Effective mass along ∇x from the ground state's density, in a hexagonal lattice with space group P31c

In the infinite continuum, H = −∇² + (∇²√ρ)/√ρ has ground state √ρ, where

ρ = 1 − 0.25 C₁ − 0.2 C₂ + 0.15 C₃
C₁ = [sin x − sin y − sin(x − y)] sin z
C₂ = sin(2x − y) − sin(x − 2y) − sin(x + y)
C₃ = [sin 2x − sin 2y − sin(2x − 2y)] cos z

The coordinates are the phases of the reciprocal basis vectors, in which ∇² = ∂x² + ∂x∂y + ∂y² + 1.5∂z². For small k along ∇x the lowest band is φ|k|². Bound φ = m/m*, which is also a mean-field condensate's superfluid fraction at this density.

Bounds and percentage ranges are rounded outwards (lower limits down, upper ones up). Percentages come from the printed numbers.

For periodic u, the state √ρ exp(iκ(x + u)) has energy κ²J, where J = ⟨ρ|∇(x + u)|²⟩ is a mean over the cell. The best u is exact to order κ², so φ = min J. Subdividing the cell proves 0.24 ≤ ρ ≤ 1.76, so φ ≥ 0.24. By Cauchy–Schwarz, any conserved current also gives a lower bound. A uniform one gives φ ≥ 1/⟨1/ρ⟩ ≥ 0.85. At fixed x, ρ averages to 1, so no u(x) improves on φ ≤ 1.

Any u has a residual r = ∇·ρ∇(x + u), and correcting it would lower J by exactly ⟨r (−∇·ρ∇)⁻¹ r⟩. Replacing ρ there by its extremes puts the minimum between J − R/0.24 and J − R/1.76, where R = ⟨r (−∇²)⁻¹ r⟩. These 25 waves are needed, with −∇²f = tf:

wave | t | mean square
f₁ = cos x sin z | 2.5 | 1/4
f₂ = sin(y − z) − sin(x − y + z) | 2.5 | 1
f₃ = sin(y + z) − sin(x − y − z) | 2.5 | 1
f₄ = cos(2x − y) − cos(x + y) | 3 | 1
f₅ = cos 2x cos z | 5.5 | 1/4
f₆ = cos(2y − z) + cos(2x − 2y + z) | 5.5 | 1
f₇ = cos(2y + z) + cos(2x − 2y − z) | 5.5 | 1
f₈ = cos(y − z) + cos(x − y + z) | 2.5 | 1
f₉ = cos(y + z) + cos(x − y − z) | 2.5 | 1
f₁₀ = sin(2x − y) + sin(x + y) | 3 | 1
f₁₁ = cos(3x − y + z) + cos(2x + y − z) | 8.5 | 1
f₁₂ = sin(3x − y + z) − sin(2x + y − z) | 8.5 | 1
f₁₃ = cos(3x − y − z) + cos(2x + y + z) | 8.5 | 1
f₁₄ = sin(3x − y − z) − sin(2x + y + z) | 8.5 | 1
f₁₅ = cos(3x − 2y + z) + cos(x + 2y − z) | 8.5 | 1
f₁₆ = cos(3x − 2y − z) + cos(x + 2y + z) | 8.5 | 1
f₁₇ = sin(2x − 3y + z) + sin(x − 3y + z) | 8.5 | 1
f₁₈ = sin(2x − 3y − z) + sin(x − 3y − z) | 8.5 | 1
f₁₉ = sin 3x | 9 | 1/2
f₂₀ = sin 3y + sin(3x − 3y) | 9 | 1
f₂₁ = sin(4x − 2y) + sin(2x + 2y) | 12 | 1
f₂₂ = sin(4x − y + z) − sin(3x + y − z) | 14.5 | 1
f₂₃ = sin(4x − y − z) − sin(3x + y + z) | 14.5 | 1
f₂₄ = sin(4x − 3y + z) − sin(x + 3y − z) | 14.5 | 1
f₂₅ = sin(4x − 3y − z) − sin(x + 3y + z) | 14.5 | 1

∇x·∇C₁ = f₁ + 0.25 f₂ − 0.25 f₃, ∇x·∇C₂ = 1.5 f₄ and ∇x·∇C₃ = 2 f₅ − 0.5 f₆ − 0.5 f₇. So u = 0 has r = −0.25 f₁ − 0.0625 f₂ + 0.0625 f₃ − 0.3 f₄ + 0.3 f₅ − 0.075 f₆ − 0.075 f₇ and R = 0.25²×(1/4)/2.5 + 0.0625²×1/2.5 + 0.0625²×1/2.5 + 0.3²×1/3 + 0.3²×(1/4)/5.5 + 0.075²×1/5.5 + 0.075²×1/5.5 ≈ 0.04551, giving 0.810 ≤ φ ≤ 0.975, which gains nothing from below. Next vary u in f₄.

−∇·(C₁∇f₄) = −(3/4) f₆ + (3/4) f₇ + (3/8) f₈ − (3/8) f₉ − (9/8) f₁₁ + (9/8) f₁₃ + (9/8) f₁₅ − (9/8) f₁₆
−∇·(C₂∇f₄) = (3/4) f₁₀ − (9/2) f₁₉ − (9/4) f₂₀ + 3 f₂₁
−∇·(C₃∇f₄) = (3/4) f₁₂ + (3/4) f₁₄ + (3/4) f₁₇ + (3/4) f₁₈ + (3/2) f₂₂ + (3/2) f₂₃ − (3/2) f₂₄ − (3/2) f₂₅

With coefficient c₄, J = 1 + 0.6 c₄ + 3 c₄². Near its minimum, u = −0.1 f₄ has J ≈ 0.9700 and
r = −0.25 f₁ − 0.0625 f₂ + 0.0625 f₃ + 0.3 f₅ − 0.05625 f₆ − 0.09375 f₇ − 0.009375 f₈ + 0.009375 f₉ − 0.015 f₁₀ + 0.028125 f₁₁ + 0.01125 f₁₂ − 0.028125 f₁₃ + 0.01125 f₁₄ − 0.028125 f₁₅ + 0.028125 f₁₆ + 0.01125 f₁₇ + 0.01125 f₁₈ + 0.09 f₁₉ + 0.045 f₂₀ − 0.06 f₂₁ + 0.0225 f₂₂ + 0.0225 f₂₃ − 0.0225 f₂₄ − 0.0225 f₂₅.
Then R ≈ 0.0173 (its largest parts being 36% from f₁, 24% from f₅ and 9.2% from f₇), so 0.897 ≤ φ ≤ 0.961. The best u has the symmetry of ∇x·∇ρ, and all such waves up to a cutoff give:

symmetrized waves in u | J ≤ | φ ≥ | φ ≤ | width/(1 − φ) | time
30 with t ≤ 5.5 | 0.9544 | 0.9428 | 0.9528 | 20% | 1 ms
67 with t ≤ 10 | 0.9523 | 0.9479 | 0.9518 | 8.0% | 2 ms
150 with t ≤ 17.5 | 0.95130 | 0.95047 | 0.95119 | 1.5% | 12 ms
311 with t ≤ 28.5 | 0.95110 | 0.95093 | 0.95108 | 0.31% | 34 ms

So 1.05143 ≤ m*/m ≤ 1.05161. The table's percentages take 1 − φ as 0.04892. Second order in ρ − 1 gives 1 − 0.04551, which is provably too high, by 6.9% to 7.3% of 1 − φ. Along ∇z, φ lies in [0.9643, 0.9644], so that direction is lighter.

Changing the modulation gives:

ρ | second order | certified φ
1 − 0.125 C₁ − 0.1 C₂ + 0.075 C₃ | 0.9886 | [0.9884, 0.9885]
1 − 0.2 C₂ + 0.15 C₃ | 0.9639 | [0.9619, 0.9621]
1 − 0.25 C₁ + 0.15 C₃ | 0.9845 | [0.9838, 0.9839]
1 − 0.25 C₁ − 0.2 C₂ | 0.9606 | [0.9581, 0.9583]